Gap of an XYZ ferromagnet at its factorizing field on the square lattice

Spins ½ sit on the square lattice (each site has 4 neighbours). H sums a term h over the bonds: P + (2/3)Q, where P projects on 2|↑↑⟩ − 3|↓↓⟩ and Q on the singlet. Bound the least nonzero level Δ in the limit of large tori.

All bounds are rounded outwards (lower ones down, upper ones up). The percentage width comes from the printed bounds.

In Pauli matrices, h = 5/12 − (31/78)XX′ + (5/78)YY′ + (1/12)ZZ′ − (5/52)(Z + Z′). The two uniform products of |↑⟩ ± (√6/3)|↓⟩ have zero energy, and overlap by 1/5 per site.

Upper bounds. Call one ground state's spin 0 and the orthogonal spin 1. Then h gives 01 the energy 31/39 and 11 the energy 1/13, with amplitude 5/39 for 01 ↔ 10 and −√6/13 for 01 ↔ 11. Waves of a few flips become orthogonal to both ground states on large tori. One flip spread evenly over all sites costs 4 × 12/13 = 48/13. The normalized uniform waves of one flip and two on bonds have the matrix [[48/13,−4√3/13], [−4√3/13,63/13]], whose lowest level gives Δ ≤ 3.49. The best one-flip Bloch wave found gives Δ ≤ 2.67. Allowing up to 5 moves away from one flip gains nothing in the first 3 digits.

Lower bounds come from H² ≥ γH. In H², products of disjoint bonds are ≥ 0, and adjacent ones obey {h,h′} ≥ −c(h + h′), with c set by the worse parity sector of three spins:
on ↓↑↑, ↑↓↑, ↑↑↓, ↓↓↓: h + h′ = [[25,−13,0,−18], [−13,26,−13,0], [0,−13,25,−18], [−18,0,−18,54]]/39, {h,h′} = [[312,−325,493,−720], [−325,338,−325,468], [493,−325,312,−720], [−720,468,−720,1458]]/1521, c = 181/975
Also (2/3)h ≤ h² ≤ h. So each bond is left with γ = 2/3 − 6 × 181/975 ≈ −0.45, which proves nothing.

Knabe's argument squares the star of bonds at each site, which counts each adjacent pair once and each h² twice. The star of 4 has gap ≥ 0.74 (a root of 1521x⁴ − 12090x³ + 32770x² − 35140x + 12504). Then each bond is left with γ = 0.74 + 0.74 − 1, and Δ ≥ 12/25.
The squares of bonds have gap ≥ 1.28 (a root of 507x³ − 3549x² + 7624x − 5008). Square each instead, correct the count of h², and pay c for the adjacent pairs left over. Then each bond is left with γ = 2 × 1.28 − 1 − 2 × 181/975, and Δ ≥ 1.18.

A semidefinite program instead splits H² − γH, sharing out its nearby products and each P and Q among clusters so that every cluster's operator is ≥ 0:
clusters added | shapes so far | unknown weights | Δ ≥ | seconds
three connected sites | 2 | 4 | fails (≈ −0.29) | 0.02
a site with its neighbours and all their mutual bonds | 3 | 8 | 0.679 | 0.04
loops of 4 sites | 4 | 12 | 1.54 | 0.06
all connected sets of 4 | 8 | 39 | 1.54 | 0.1
all connected sets of 5 | 19 | 165 | 1.81 | 0.4
two loops with a common bond, up to 7 sites | 20 | 179 | 2.51 | 0.5
Without the products of disjoint bonds, the last row would give 0.679.

So 2.51 ≤ Δ ≤ 2.67, a width of 6.0% of the upper bound.